Anisotropic three-photon Rabi model with a Kerr term: bounds on ⟨σz⟩

A doublet (σz = ±1, σ₊ = σ₋† = |↑⟩⟨↓|) couples to an untruncated oscillator a. In units of a's quantum,
H = a†a + 0.25σz + 0.05a†²a² + 0.1(a³σ₊ + a†³σ₋) + 0.2(a†³σ₊ + a³σ₋).
Enclose ⟨σz⟩ in the lowest of the states that H connects to |0,↑⟩ (no quanta).

Bounds are rounded outwards (lower ones down, upper ones up), and pivots are rounded down. Widths come from the printed numbers.

a³σ₋ annihilates |0,↑⟩, and a†³σ₋ and a†³σ₊ alternately generate |0,↑⟩, |3,↓⟩, |6,↑⟩, |9,↓⟩, |12,↑⟩, …. In this chain d(n) = ⟨n|H|n⟩ and β(n) = ⟨n−1|H|n⟩², counting sites from 0.
|6j,↑⟩: d(2j) = 6j + 0.25 + 0.05(6j)(6j−1) = 1.8j² + 5.7j + 0.25, β(2j) = 0.04(6j)(6j−1)(6j−2).
|6j+3,↓⟩: d(2j+1) = (6j+3) − 0.25 + 0.05(6j+3)(6j+2) = 1.8j² + 7.5j + 3.05, β(2j+1) = 0.01(6j+3)(6j+2)(6j+1).
Thus d = 0.25, 3.05, 7.75, 12.35, 18.85, 25.25, 33.55, 41.75, … and β = 0, 0.06, 4.8, 5.04, 52.8, 27.3, 195.84, 79.8, ….

The lowest state is a trial state for H + εσz, whose lowest level therefore obeys E(ε) ≤ E(0) + ε⟨σz⟩. So E(0) is needed from above, and E(±ε) from below. The state ψ = (200, −23, 7, −2, 1) has Σψ² = 40583 and Σdψ² = 10000 + 1613.45 + 379.75 + 49.4 + 18.85 = 12061.45, and the links subtract 2(4600√0.06 + 161√4.8 + 14√5.04 + 2√52.8) ≥ 3050.9, so ⟨H⟩ ≤ (12061.45 − 3050.9)/40583 ≤ 0.2221. Its own value of σz, (40000 − 529 + 49 − 4 + 1)/40583 ≈ 0.974, is no bound.

For ε = 0.05, d(2j) = 1.8j² + 5.7j + 0.3 and d(2j+1) = 1.8j² + 7.5j + 3. For any weight q > 0, a link can lower the energy by at most qψ(n)² + (β/q)ψ(n−1)², by a completed square. So H ≥ diag R, with R(n) = d(n) − q(n) − β(n+1)/q(n+1) and q(0) = 0. The weights q(2j) = 0.05(6j)(6j−1) and q(2j+1) = 0.05(6j+3)(6j+2) give
R(2j) = 1.8j² + 5.7j + 0.3 − 0.05(6j)(6j−1) − 0.2(6j+1) = 4.8j + 0.1,
R(2j+1) = 1.8j² + 7.5j + 3 − 0.05(6j+3)(6j+2) − 0.8(6j+4) = 1.2j − 0.5.
Beyond site 4, R(n) ≥ R(5) = 1.9 ≥ x = 0.2704, so there the pivots of H − x, eliminated inwards by p(n) = d(n) − x − β(n+1)/p(n+1), are at least q(n). From q(5) = 10.5, rounding down:
p(4): 18.6296 − 27.3/10.5 → 16.0296
p(3): 12.0296 − 52.8/16.0296 → 8.7356
p(2): 7.5296 − 5.04/8.7356 → 6.9526
p(1): 2.7296 − 4.8/6.9526 → 2.0392
p(0): 0.0296 − 0.06/2.0392 → 0.0001
All are positive, so E(0.05) ≥ 0.2704.

For ε = −0.05, d(2j) = 1.8j² + 5.7j + 0.2 and d(2j+1) = 1.8j² + 7.5j + 3.1. The same q gives R(2j) = 4.8j and R(2j+1) = 1.2j − 0.4. Beyond site 4, R(n) ≥ R(5) = 2 ≥ x = 0.173, and from q(5) = 10.5:
p(4): 18.627 − 27.3/10.5 → 16.027
p(3): 12.227 − 52.8/16.027 → 8.9325
p(2): 7.527 − 5.04/8.9325 → 6.9627
p(1): 2.927 − 4.8/6.9627 → 2.2376
p(0): 0.027 − 0.06/2.2376 → 0.0001
So E(−0.05) ≥ 0.173.

Hence ⟨σz⟩ ≥ (0.2704 − 0.2221)/0.05 = 0.966 and ⟨σz⟩ ≤ (0.2221 − 0.173)/0.05 = 0.982. With more digits in the energies:
last site kept | ε | lower | upper | width/range of σz
2 | ±0.1 | 0.949 | 0.994 | 0.023
2 | ±0.01 | 0.77 | 1.17 | 0.20
2 | ±0.001 | −0.96 | 2.90 | 1.9
4 | ±0.1 | 0.9709 | 0.9766 | 0.0029
4 | ±0.01 | 0.9701 | 0.9778 | 0.0039
4 | ±0.001 | 0.937 | 1.011 | 0.037
10 | ±0.1 | 0.9713 | 0.9762 | 0.0025
10 | ±0.01 | 0.97375 | 0.97424 | 2.5e-4
10 | ±0.001 | 0.973975 | 0.974025 | 2.5e-5

The curvature −E″(0) ≈ 0.048 adds about 0.048|ε| to the width at small ε, while errors in the energies are divided by |ε|. From the row with last site 10 and ε = ±0.001, 0.973975 ≤ ⟨σz⟩ ≤ 0.974025.